Consistent marginals for the spin-(2, ½) XXZ chain with a field along x

Each cell n ∈ ℤ has spins aₙ and bₙ of lengths 2 and ½ (ħ = 1), and

H = Σₙ [aˣₙbˣₙ + aʸₙbʸₙ + bˣₙaˣₙ₊₁ + bʸₙaʸₙ₊₁ + 0.5 (aᶻₙbᶻₙ + bᶻₙaᶻₙ₊₁) − 0.5 (aˣₙ + bˣₙ)].

Bound the ground-state energy per cell, e, by requiring a cluster's density matrix to look translation invariant.

Gaps and percentages come from the printed, rounded numbers, unless stated otherwise.

On the consecutive sites a₁, b₁, a₂, b₂ (written a₁…b₂), sharing each term equally among its copies gives

K = (1/2) (aˣ₁bˣ₁ + aʸ₁bʸ₁ + aˣ₂bˣ₂ + aʸ₂bʸ₂ + bᶻ₁aᶻ₂) + bˣ₁aˣ₂ + bʸ₁aʸ₂ + (1/4) (aᶻ₁bᶻ₁ + aᶻ₂bᶻ₂) − (1/4) (aˣ₁ + aˣ₂ + bˣ₁ + bˣ₂),

whose translates add up to H. The lowest of the 100 levels of K is −3.1388. So e ≥ −3.1388 (bounds are verified and rounded outwards). Averaged over translations, the true state has the same reduced density matrix (marginal) on a₁b₁ and a₂b₂, and minimizing ⟨K⟩ under that condition raises the bound to −3.0528. To see what matters, each row below requires one more operator to have the same mean on all its copies in the cluster. Each was picked for its gain and simplicity, from up to 13 tried at that step.

operator | copies' means in the previous optimal density matrix | e ≥ | part of the full gain so far | lost if only this row is dropped (from unrounded values)
aˣₙbˣₙ + aʸₙbʸₙ | −0.96, −1.16 | −3.0806 | 68% | 36%
(aˣₙ)² | 3.81, 3.46 | −3.0589 | 93% | 24%
(aᶻₙ)² | 0.82, 1.05 | −3.0543 | 98% | 5%

The multipliers of these conditions add terms that cancel between translates. Rounded, they give the certificate

K′ = 0.85 (aˣ₁bˣ₁ + aʸ₁bʸ₁) + 0.15 (aˣ₂bˣ₂ + aʸ₂bʸ₂) + bˣ₁aˣ₂ + bʸ₁aʸ₂ + 0.25 aᶻ₁bᶻ₁ + 0.25 aᶻ₂bᶻ₂ + 0.5 bᶻ₁aᶻ₂ − 0.25 aˣ₁ − 0.25 aˣ₂ − 0.25 bˣ₁ − 0.25 bˣ₂ + 0.15 (aˣ₁)² − 0.15 (aˣ₂)² − 0.05 (aᶻ₁)² + 0.05 (aᶻ₂)².

The lowest of the 100 levels of K′ is −3.05604. So e ≥ −3.0561. The last row's −3.0543 uses the multipliers before rounding, and the full −3.0528 uses all the conditions, in separate certificates.

On b₁…b₃, equal shares give −3.1522, and equal marginals on b₁a₂b₂ and b₂a₃b₃ give −3.0434.

operator | copies' means in the previous optimal density matrix | e ≥ | part of the full gain so far | lost if only this row is dropped (from unrounded values)
aˣₙbˣₙ + aʸₙbʸₙ | −1.05, −1.16 | −3.1225 | 27% | 13%
bˣₙaˣₙ₊₁ + bʸₙaʸₙ₊₁ | −1.17, −0.96 | −3.0605 | 84% | 13%
bˣₙ | −0.356, −0.421, −0.356 | −3.0524 | 92% | 0.3%
aᶻₙbᶻₙ | −0.160, −0.206 | −3.0483 | 95% | 4%
bᶻₙaᶻₙ₊₁ | −0.218, −0.151 | −3.0437 | 99.7% | 4%

Rounded, the multipliers of these conditions give

K″ = 0.9 (aˣ₂bˣ₂ + aʸ₂bʸ₂) + 0.1 (aˣ₃bˣ₃ + aʸ₃bʸ₃) + 0.1 (bˣ₁aˣ₂ + bʸ₁aʸ₂) + 0.9 (bˣ₂aˣ₃ + bʸ₂aʸ₃) + 0.4 aᶻ₂bᶻ₂ + 0.1 aᶻ₃bᶻ₃ + 0.1 bᶻ₁aᶻ₂ + 0.4 bᶻ₂aᶻ₃ − 0.25 aˣ₂ − 0.25 aˣ₃ − 0.2 bˣ₁ − 0.1 bˣ₂ − 0.2 bˣ₃.

The lowest of the 200 levels of K″ is −3.0445. So e ≥ −3.0445. The last row's −3.0437 uses the multipliers before rounding, and the full −3.0434 uses all the conditions, in separate certificates.

Matrix-product states of bond dimension χ give e ≤ −3.032 (χ = 2) and −3.0344 (χ = 4 to 32). The best product state found has −2.7500, so the correlation energy is about 0.2844. The table's three lower bounds impose no condition, equal means for the terms of H, and equal marginals. The gap from the third to −3.0344 is given relative to the correlation energy.

best cluster tried of each length | states | no condition | terms of H | marginals | gap | time
a₁b₁a₂ | 50 | −3.085 | −3.085 | −3.085 | 18% | 0.04 s
a₁…b₂ | 100 | −3.1388 | −3.053 | −3.0528 | 6.5% | 0.1 s
b₁…b₃ | 200 | −3.1522 | −3.0437 | −3.0434 | 3.2% | 0.9 s

Hence −3.0434 ≤ e ≤ −3.0344. The lower bound comes from the marginals on b₁…b₃, by a separate certificate that is not printed. On b₁…b₃, operators outside H close 3% of the gap left at −3.0437.

uncertified mean | optimum on 4 spins | on 5 | trial state
aˣₙbˣₙ + aʸₙbʸₙ | −1.075 | −1.072 | −1.064
bˣₙaˣₙ₊₁ + bʸₙaʸₙ₊₁ | −1.075 | −1.072 | −1.064
aᶻₙbᶻₙ | −0.164 | −0.161 | −0.162
bᶻₙaᶻₙ₊₁ | −0.164 | −0.161 | −0.162
aˣₙ | 1.892 | 1.896 | 1.916
bˣₙ | −0.413 | −0.419 | −0.427
(aˣₙ)² | 3.700 | 3.710 | 3.763
(aᶻₙ)² | 0.962 | 0.971 | 0.983

The optimum has entropy under 0.01 bits on a₁…b₂ but 0.53 on a₁b₁, a drop that no translation-invariant state can have. On b₁…b₃ the drop is 0.51 bits.

With coefficient g on O = aˣₙ + bˣₙ, equal marginals within b₁…b₃ and freshly optimized trial states with χ ≤ 16 give:

g | e ≥ | e ≤ | product state | gap | ⟨O⟩ at the optimum | in the trial state
−0.25 | −2.678 | −2.663 | −2.375 | 5.2% | 1.445 | 1.477
−0.5 | −3.0434 | −3.0344 | −2.7500 | 3.2% | 1.477 | 1.489
−0.75 | −3.4142 | −3.4073 | −3.1250 | 2.4% | 1.487 | 1.494
−1 | −3.7867 | −3.7811 | −3.5000 | 2.0% | 1.492 | 1.496
−1.5 | −4.5339 | −4.5297 | −4.2500 | 1.5% | 1.496 | 1.498